Ising model on the square lattice, with J₁, J₂, J₃, J₄ and J₇

The infinite square lattice consists of the integer points (x, y), with metric R² = x² + y². Each site has a spin σ = ±1, and H = Σ J σᵢσⱼ, counting each pair once, with couplings labelled by symmetry class.

class | R² | example | pairs per site
1 | 1 | (0,0) to (1,0) | 2
2 | 2 | (0,0) to (1,1) | 2
3 | 4 | (0,0) to (2,0) | 2
4 | 5 | (0,0) to (2,1) | 4
7 | 10 | (0,0) to (3,1) | 4

Bound the ground-state energy per site, E₀, for (J₁, J₂, J₃, J₄, J₇) = (4, −1, 1, −1, 1), (5, 4, 5, −1, −1), (3, 2, 1, −1, −1) and (−3, 1, 1, 1, 1).

With spatial averages C = ⟨σᵢσⱼ⟩, the energy per site is E = 2J₁C₁ + 2J₂C₂ + 2J₃C₃ + 4J₄C₄ + 4J₇C₇. An inequality that holds in every state of a small cluster can be averaged over all the cluster's symmetry images. That makes it a linear constraint on these moments in any configuration, periodic or not. Below, a, b, c, … are the values on a cluster's sites, in order, and brackets give the classes of their pairs. Each step adds a constraint that the last optimum violates, and minimizes E again. The steps were picked from a wider search, with the final certificate known.

For (4, −1, 1, −1, 1), E = 8C₁ − 2C₂ + 2C₃ − 4C₄ + 4C₇. Term by term, E ≥ −20 at the moments (C₁, C₂, C₃, C₄, C₇) = (−1, 1, −1, 1, −1).
On the triangle a (0,0), b (3,1), c (0,2) [ac in class 3; ab, bc in 7], ⟨(a+b+c)²⟩ = 3 + 2C₃ + 4C₇ ≥ 1, as the sum is odd, so L₁ = 1 + C₃ + 2C₇ ≥ 0. It was −2 at the last optimum; now linear programming gives E ≥ −16 at (−1, 1, −1, 1, 0).
On the triangle a (0,0), b (1,0), c (2,1) [ab in 1; bc in 2; ac in 4], (a+b−c)² ≥ 1 gives L₂ = 1 + C₁ − C₂ − C₄ ≥ 0. It was −2; now E ≥ −12 at (−1, −1, −1, 1, 0).
On (0,0), (3,1), (1,2) [ac, bc in 4; ab in 7], (a+b−c)² ≥ 1 gives L₃ = 1 − 2C₄ + C₇ ≥ 0. It was −1; now E ≥ −11 at (−1, −1/2, −1, 1/2, 0).
On (0,0), (1,0), (2,0) [ab, bc in 1; ac in 3], (a+b+c)² ≥ 1 gives L₄ = 1 + 2C₁ + C₃ ≥ 0. It was −2; now E ≥ −10 at (−1, 0, 1, 0, −1).
On (0,0), (1,0), (3,1) [ab in 1; bc in 4; ac in 7], (a+b+c)² ≥ 1 gives L₅ = 1 + C₁ + C₄ + C₇ ≥ 0. It was −1; now E ≥ −8 at (−1, −1/3, 1, 1/3, −1/3).
On a (1,−1), b (−1,0), c (0,0), d (2,1), e (0,2) [bc in 1; ac in 2; ce in 3; ab, ad, be, cd, de in 4; ae, bd in 7], ⟨(b+c+d−a−e)²⟩ = 5 + 2C₁ − 2C₂ − 2C₃ − 6C₄ + 4C₇ ≥ 1, so L₆ = 2 + C₁ − C₂ − C₃ − 3C₄ + 2C₇ ≥ 0. It was −4/3; now E ≥ −7 at (−1/2, 1/2, 0, 0, −1/2).
The certificate is E + 7 = (1/2)L₁ + (3/4)L₂ + (11/4)L₄ + (1/2)L₅ + (5/4)L₆, in which no term is negative. From above, a search of periodic cells suggests σ = −1 only where x − y ≡ 0, 1, 3, 6 mod 8 (8-site cell). Per cell 12 of 16, 4 of 16, 8 of 16, 16 of 32 and 24 of 32 pairs are antiparallel, which matches the optimum, so E₀ = −7.
Relative to the ordering energy (a uniformly random configuration’s energy minus this one’s), 7, the gap went 186%, 129%, 71%, 57%, 43%, 14%, 0, and dropping one constraint reopens it to 14% (L₁), 3.9% (L₂), 57% (L₄), 14% (L₅) or 14% (L₆). For general couplings the multipliers are (2J₃ + 2J₇ − J₁ − J₂)/2 on L₁, (2J₃ + 4J₄ − J₁ − 11J₂ − 2J₇)/4 on L₂, (3J₁ + 5J₂ + 2J₃ − 4J₄ − 2J₇)/4 on L₄, (J₁ − J₂ − 2J₃ + 4J₄ + 2J₇)/2 on L₅ and (J₁ + 3J₂ − 2J₃ − 4J₄ + 2J₇)/4 on L₆. Varying J₄ alone, the proof holds for −5/4 ≤ J₄ ≤ 1/4. Below −5/4 the structure is beaten by σ = +1 only where x − y ≡ 0 mod 3 (3-site cell), with moments (−1/3, 1/3, −1/3, 1/3, −1/3).

For (5, 4, 5, −1, −1), E = 10C₁ + 8C₂ + 10C₃ − 4C₄ − 4C₇. With L₁ to L₆, E ≥ −26 at (0, −1, −1, 1, 1).
On (0,0), (2,0), (1,1) [ac, bc in 2; ab in 3], (a+b+c)² ≥ 1 gives L₇ = 1 + 2C₂ + C₃ ≥ 0. It was −2; now E ≥ −18 at (0, 0, −1, 1, 1).
On (0,0), (2,0), (1,2) [ab in 3; ac, bc in 4], (a+b−c)² ≥ 1 gives L₈ = 1 + C₃ − 2C₄ ≥ 0. It was −2; now E ≥ −16 at (−1, −1, 1, 1, 1).
On (0,0), (2,1), (1,2) [bc in 2; ab, ac in 4], (b+c−a)² ≥ 1 gives L₉ = 1 + C₂ − 2C₄ ≥ 0. It was −2; now E ≥ −44/3 at (−1/3, −1/3, −1/3, 1/3, 1).
On the sites of L₁, (a−b+c)² ≥ 1 gives L₁₀ = 1 + C₃ − 2C₇ ≥ 0. It was −4/3; now E ≥ −12 at (−1, −1, 1, 0, 1).
On the centred square a (0,−1), b (−1,0), c (0,0), d (1,0), e (0,1) [ac, bc, cd, ce in 1; ab, ad, be, de in 2; ae, bd in 3], ⟨(a+b+c+d+e)²⟩ = 5 + 8C₁ + 8C₂ + 4C₃ ≥ 1, so L₁₁ = 1 + 2C₁ + 2C₂ + C₃ ≥ 0. It was −2; now E ≥ −10 at (0, 0, −1, 0, 0).
The certificate is E + 10 = L₄ + 2L₈ + 2L₁₀ + 4L₁₁ + (1 + C₃). Take σ = −1 only where x − y ≡ 0, 1 mod 4 (4-site cell). Per cell 4 of 8, 4 of 8, 8 of 8, 8 of 16 and 8 of 16 pairs are antiparallel, which matches the optimum, so E₀ = −10.
Relative to the ordering energy, 10, the gap went 160%, 80%, 60%, 47%, 20%, 0, and dropping one constraint reopens it to 10% (L₄), 20% (L₈), 40% (L₁₀) or 20% (L₁₁). The simpler choice of σ = +1 only where x − y ≡ 0 mod 3 (3-site cell) has moments (−1/3, 1/3, −1/3, 1/3, −1/3), so the certificate's nonzero terms are L₁₀ = 4/3, L₁₁ = 2/3 and 1 + C₃ = 2/3, and it lies 2·(4/3) + 4·(2/3) + 2/3 = 6 above the lower bound.

For (3, 2, 1, −1, −1), E = 6C₁ + 4C₂ + 2C₃ − 4C₄ − 4C₇. With L₁ to L₁₁, E ≥ −46/5 at (−4/5, −1/5, 1, 2/5, 1).
On the sites of L₅, (a+b−c)² ≥ 1 gives L₁₂ = 1 + C₁ − C₄ − C₇ ≥ 0. It was −6/5; now E ≥ −6 at (0, −1, 1, 0, 1).
On a (0,−1), b (1,0), c (2,0), d (3,0), e (0,1) [bc, cd in 1; ab, be in 2; ae, bd in 3; ac, ce in 4; ad, de in 7], ⟨(a+b−c−d+e)²⟩ = 5 + 4C₂ − 4C₄ − 4C₇ ≥ 1, so L₁₃ = 1 + C₂ − C₄ − C₇ ≥ 0. It was −1; now E ≥ −28/5 at (−1/5, −1/5, −1/5, 2/5, 2/5).
The certificate is E + 28/5 = (2/5)L₉ + (2/5)L₁₀ + (8/5)L₁₁ + (14/5)L₁₂ + (2/5)L₁₃. Take σ = +1 only where 2x − y ≡ 0, 2 mod 5 (5-site √5×√5 cell). Per cell 6 of 10, 6 of 10, 6 of 10, 6 of 20 and 6 of 20 pairs are antiparallel, which matches the optimum, so E₀ = −28/5.
Relative to the ordering energy, 28/5, the gap went 64%, 7.1%, 0, and dropping one constraint reopens it to 7.1% (L₁₀), 43% (L₁₁), 43% (L₁₂) or 7.1% (L₁₃). Dropping just L₉ costs nothing. As C₁ = −1/5 − (1/5)L₉ − (1/5)L₁₀ + (1/5)L₁₁ + (3/5)L₁₂ − (1/5)L₁₃, any configuration within ε of E₀ has −1/5 − (1/2)ε ≤ C₁ ≤ −1/5 + (3/14)ε.

For (−3, 1, 1, 1, 1), E = −6C₁ + 2C₂ + 2C₃ + 4C₄ + 4C₇. With L₁ to L₁₃, E ≥ −14 at (1, −1, 1, −1, −1).
On (0,0), (1,0), (0,1) [ab, ac in 1; bc in 2], (b+c−a)² ≥ 1 gives L₁₄ = 1 − 2C₁ + C₂ ≥ 0. It was −2; now E ≥ −10 at (1, 1, −1, −1, 0).
On the sites of L₃, (a+b+c)² ≥ 1 gives L₁₅ = 1 + 2C₄ + C₇ ≥ 0. It was −1; now E ≥ −8 at (1, 1, −1, −1/2, 0).
On the sites of L₄, (a−b+c)² ≥ 1 gives L₁₆ = 1 − 2C₁ + C₃ ≥ 0. It was −2; now E ≥ −6 at (11/13, 9/13, 9/13, −1/13, −11/13).
On the sites of L₆, ⟨(a+b−c+d+e)²⟩ = 5 − 2C₁ − 2C₂ − 2C₃ + 6C₄ + 4C₇ ≥ 1, so L₁₇ = 2 − C₁ − C₂ − C₃ + 3C₄ + 2C₇ ≥ 0. It was −28/13, but (5/11, −1/11, −1/11, −3/11, −5/11) still reaches −6.
On a (0,0), b (1,0), c (0,1), d (1,1), e (2,2) [ab, ac, bd, cd in 1; ad, bc, de in 2; be, ce in 4; ae in a further class 5, with R² = 8], ⟨(b+c+e−a−d)²⟩ = 5 − 8C₁ + 2C₂ + 4C₄ − 2C₅ ≥ 1, so 2 − 4C₁ + C₂ + 2C₄ − C₅ ≥ 0. On a (0,0), b (2,0), c (3,1), d (0,2), e (1,3) [bc, de in 2; ab, ad in 3; bd, ce in 5; ac, ae, be, cd in 7], ⟨(a+b+c+d+e)²⟩ = 5 + 4C₂ + 4C₃ + 8C₇ + 4C₅ ≥ 1, so 1 + C₂ + C₃ + 2C₇ + C₅ ≥ 0. Adding these two cancels C₅ and leaves L₁₈ = 3 − 4C₁ + 2C₂ + C₃ + 2C₄ + 2C₇ ≥ 0. It was −6/11; now E ≥ −27/5 at (2/5, 1/10, −1/5, −3/10, −2/5).
On a (0,−1), b (1,−1), c (−1,0), d (0,0), e (1,0), f (2,0), g (−1,1), k (0,1), l (1,1), m (2,1), o (0,2), p (1,2), r (2,2), add these lines, whose means follow the arrows:
  −(ab + ad + cd + cg + fm + lm + lp + op) − 2(be + de + dk + ef + el + gk + kl + ko) → −24C₁
  bd + bf + dg + fl + go + lo → 6C₂
  2(fr + or) + bl + df + do + gl → 8C₃
  af + ag + al + bc + bm + cl + co + dm + dp + fp + gp + mo → 12C₄
  4(br + gr) + 2(bo + fg) → 12C₇
  2bg − (am + cp) → 0, in class 5
Over 2¹³ states the least sum is −18, so L₁₉ = 9 − 12C₁ + 3C₂ + 4C₃ + 6C₄ + 6C₇ ≥ 0. It was −1/2; now E ≥ −236/45 at (16/45, −1/45, −1/15, −4/15, −7/15).
On a (0,−1), b (2,−1), c (−1,0), d (0,0), e (1,0), f (2,0), g (3,0), k (0,1), l (1,1), m (2,1), o (−1,2), p (0,2), r (1,2), s (2,2), t (3,2), u (0,3), v (2,3), add:
  −2(de + dk + ef + el + fm + kl + kp + lm + lr + ms + pr + rs) → −24C₁
  2(dl + ek + em + fl + kr + lp + ls + mr) + ac + bg + ou + tv − (ae + be + ck + gm + ko + mt + ru + rv) → 12C₂
  ab + ak + bm + ce + co + eg + gt + ku + mv + or + rt + uv → 12C₃
  3(al + bl + cl + gl + lo + lt + lu + lv) + af + bd + cp + do + ft + gs + pv + su → 32C₄
  2(ag + ao + ar + bc + br + bt + cm + cu + eu + ev + gk + gv + kt + mo + ov + tu) → 32C₇
Over 2¹⁷ states the least sum is −32, so L₂₀ = 8 − 6C₁ + 3C₂ + 3C₃ + 8C₄ + 8C₇ ≥ 0. It was −4/15; now E ≥ −26/5 at (2/5, 0, 0, −1/5, −1/2).
The certificate is E + 26/5 = (1/30)L₁ + (1/15)L₁₇ + (1/3)L₁₈ + (3/10)L₁₉ + (1/6)L₂₀. Take σ = −1 only at (0,−1), (1,−1), (−1,0), (0,0), (1,0), (−1,1), (0,1), (1,1), (1,2), (1,3), with periods (4,−2), (2,4) (20-site 2√5×2√5 cell). Per cell 12 of 40, 20 of 40, 20 of 40, 48 of 80 and 60 of 80 pairs are antiparallel, which matches the optimum, so E₀ = −26/5.
Relative to the ordering energy, 26/5, the gap went 169%, 92%, 54%, 15%, 15%, 3.8%, 0.85%, 0, and dropping one constraint reopens it to 0.33% (L₁), 2.0% (L₁₇), 1.3% (L₁₈), 2.6% (L₁₉) or 0.85% (L₂₀). The simpler choice of σ = −1 only where y ≡ 0, 1 mod 4 (4-site cell) has moments (1/2, 0, 0, −1/2, 0), so the certificate's nonzero terms are L₁ = 1 and L₂₀ = 1, and it lies (1/30)·1 + (1/6)·1 = 1/5 above the lower bound.

The searches whose results were kept took 2 s.